The one-dimensional soft-Coulomb model of [He–H–He]²⁺

Three electrons on a continuous line repel by w(r) = 1/√(r² + 2.25), in atomic units. Fixed nuclei of charges 2, 1 and 2 at x = −3.5, −0.5 and 3.5 attract each with v(x) = −2/√((x + 3.5)² + 2.25) − 1/√((x + 0.5)² + 2.25) − 2/√((x − 3.5)² + 2.25). E is the lowest doublet, and E′ the second doublet. Nuclear repulsion is not included.

Bounds, including those on v, orbital energies and Onsager's cost, are rounded outwards (lower ones down, upper ones up). Gaps and the percentage recovered come from the printed numbers.

Cutting the line at ±12 with Neumann conditions can only lower E, and v ≥ −0.447 outside. With one, two or three electrons out there, their repulsion dropped and the rest bounded as below, the energy is at least −3.130 − 0.447 = −3.577, −1.714 − 2 × 0.447 = −2.608 or −3 × 0.447 = −1.341. So a lower bound for |x| < 12 holds on the whole line, up to −3.577.

At the nuclei, v(−3.5) = −4/3 − 1/√11.25 − 2/√51.25 = −1.911, v(−0.5) = −2/√11.25 − 2/3 − 2/√18.25 = −1.731 and v(3.5) = −2/√51.25 − 1/√18.25 − 4/3 = −1.847. Inside the cuts, orbitals 1 to 4 have energies of at least −1.714, −1.605, −1.414, −1.151. Dropping w gives E ≥ −2 × 1.714 − 1.605 = −5.033.

Onsager: w is positive definite, so the three electrons with countercharges 1, 0.8 and 1 at −3.5, −0.5 and 3.5 have energy ≥ 0, self-terms included. In place of their repulsion, v becomes −1/√((x + 3.5)² + 2.25) − 0.2/√((x + 0.5)² + 2.25) − 1/√((x − 3.5)² + 2.25), at a cost of ½(3 + 1² + 0.8² + 1²)w(0) + 0.8w(3) + 0.8w(4) + w(7) ≤ 2.446. The new levels inside the cuts give E ≥ −2 × 0.712 − 0.665 − 2.446 = −4.535, recovering 58% of w's effect (about 0.860).

A preliminary trial state gives E ≤ −4.17. Bazley's inequality w ≥ P[P(w + c)⁻¹P]⁻¹P − c holds for any projection P and shift c > 0. If P keeps the orbital products with energy under the cutoff −4.17 + 3c, all others stay at or above −4.17, and a finite matrix gives the bound. Projected singly, the pairs in the orbitals (1,1,2), even or odd under exchange, would trade means for harmonic means:
pair | number | ⟨w⟩ | 1/⟨1/(w + 0.05)⟩ − 0.05
(1,1) even | 1 | 0.453 | 0.393
(1,2) odd | 1.5 | 0.268 − 0.056 ≈ 0.212 | 0.192
(1,2) even | 0.5 | 0.268 + 0.056 ≈ 0.324 | 0.253
First order is about −5.033 + 0.453 + 1.5 × 0.212 + 0.5 × 0.324 ≈ −4.100. The cutoff −4.02 keeps 26 doublets and gives −4.177. The best trial state's main configurations in the first eight orbitals have these uncertified weights.
orbitals | energy | in that matrix's lowest state | in the best trial state
(1,1,2) | −2 × 1.714 − 1.605 = −5.033 | 0.8593 | 0.8514
(1,1,3) | −2 × 1.714 − 1.414 = −4.842 | 0.0624 | 0.0625
(1,2,3) | −1.714 − 1.605 − 1.414 = −4.733 | 0.0255 | 0.0246
(1,1,4) | −2 × 1.714 − 1.151 = −4.579 | 0.0197 | 0.0203
(2,3,3) | −1.605 − 2 × 1.414 = −4.433 | 0.0118 | 0.0138
(1,2,4) | −1.714 − 1.605 − 1.151 = −4.470 | 0.0061 | 0.0068
(2,2,3) | −2 × 1.605 − 1.414 = −4.624 | 0.0057 | 0.0062
all others | – | 0.0095 | 0.0144

Rayleigh–Ritz with walls at ±12 gives upper bounds, and gaps are relative to w's effect, 0.860.
c | cutoff | Neumann states | lower | upper | gap | time
0.05 | −4.02 | 26 | −4.1764 | −4.1693 | 0.83% | 0.11 s
0.2 | −3.57 | 67 | −4.1741 | −4.1724 | 0.20% | 0.13 s
0.5 | −2.67 | 241 | −4.17322 | −4.17294 | 0.033% | 0.22 s
1 | −1.17 | 864 | −4.173052 | −4.173014 | 0.0044% | 1.0 s
So −4.173052 ≤ E ≤ −4.173014. The trial state has ⟨Σw⟩ ≈ 0.802 and largest natural occupations 1.937, 1.001, 0.058, 0.003, with 1.28, 0.73 and 0.99 electrons nearest to x = −3.5, −0.5 and 3.5.

The same method encloses the other state.
state | bound without w (inside the cuts) | main orbitals and weight | lower | upper | minus E
second doublet | −4.924 | (1,2,2), 81% | −4.083965 | −4.083920 | [0.089049, 0.089132]

Moving the three nuclei gives:
spacings | nuclear repulsion | that plus E | E′ − E
2, 3 | 2w(2) + 2w(3) + 4w(5) = 2.1625 | [−2.50163, −2.50156] | [0.15174, 0.15205]
2.5, 3.5 | 2w(2.5) + 2w(3.5) + 4w(6) = 1.8580 | [−2.53849, −2.53835] | [0.11319, 0.11350]
3, 4 | 2w(3) + 2w(4) + 4w(7) = 1.6231936 | [−2.549859, −2.549820] | [0.089049, 0.089132]
3.5, 4.5 | 2w(3.5) + 2w(4.5) + 4w(8) = 1.4383 | [−2.54910, −2.54899] | [0.07196, 0.07218]
4.5, 5.5 | 2w(4.5) + 2w(5.5) + 4w(10) = 1.1680 | [−2.53595, −2.53574] | [0.04748, 0.04789]
So along this path the total has a local minimum between (2.5, 3.5) and (3.5, 4.5).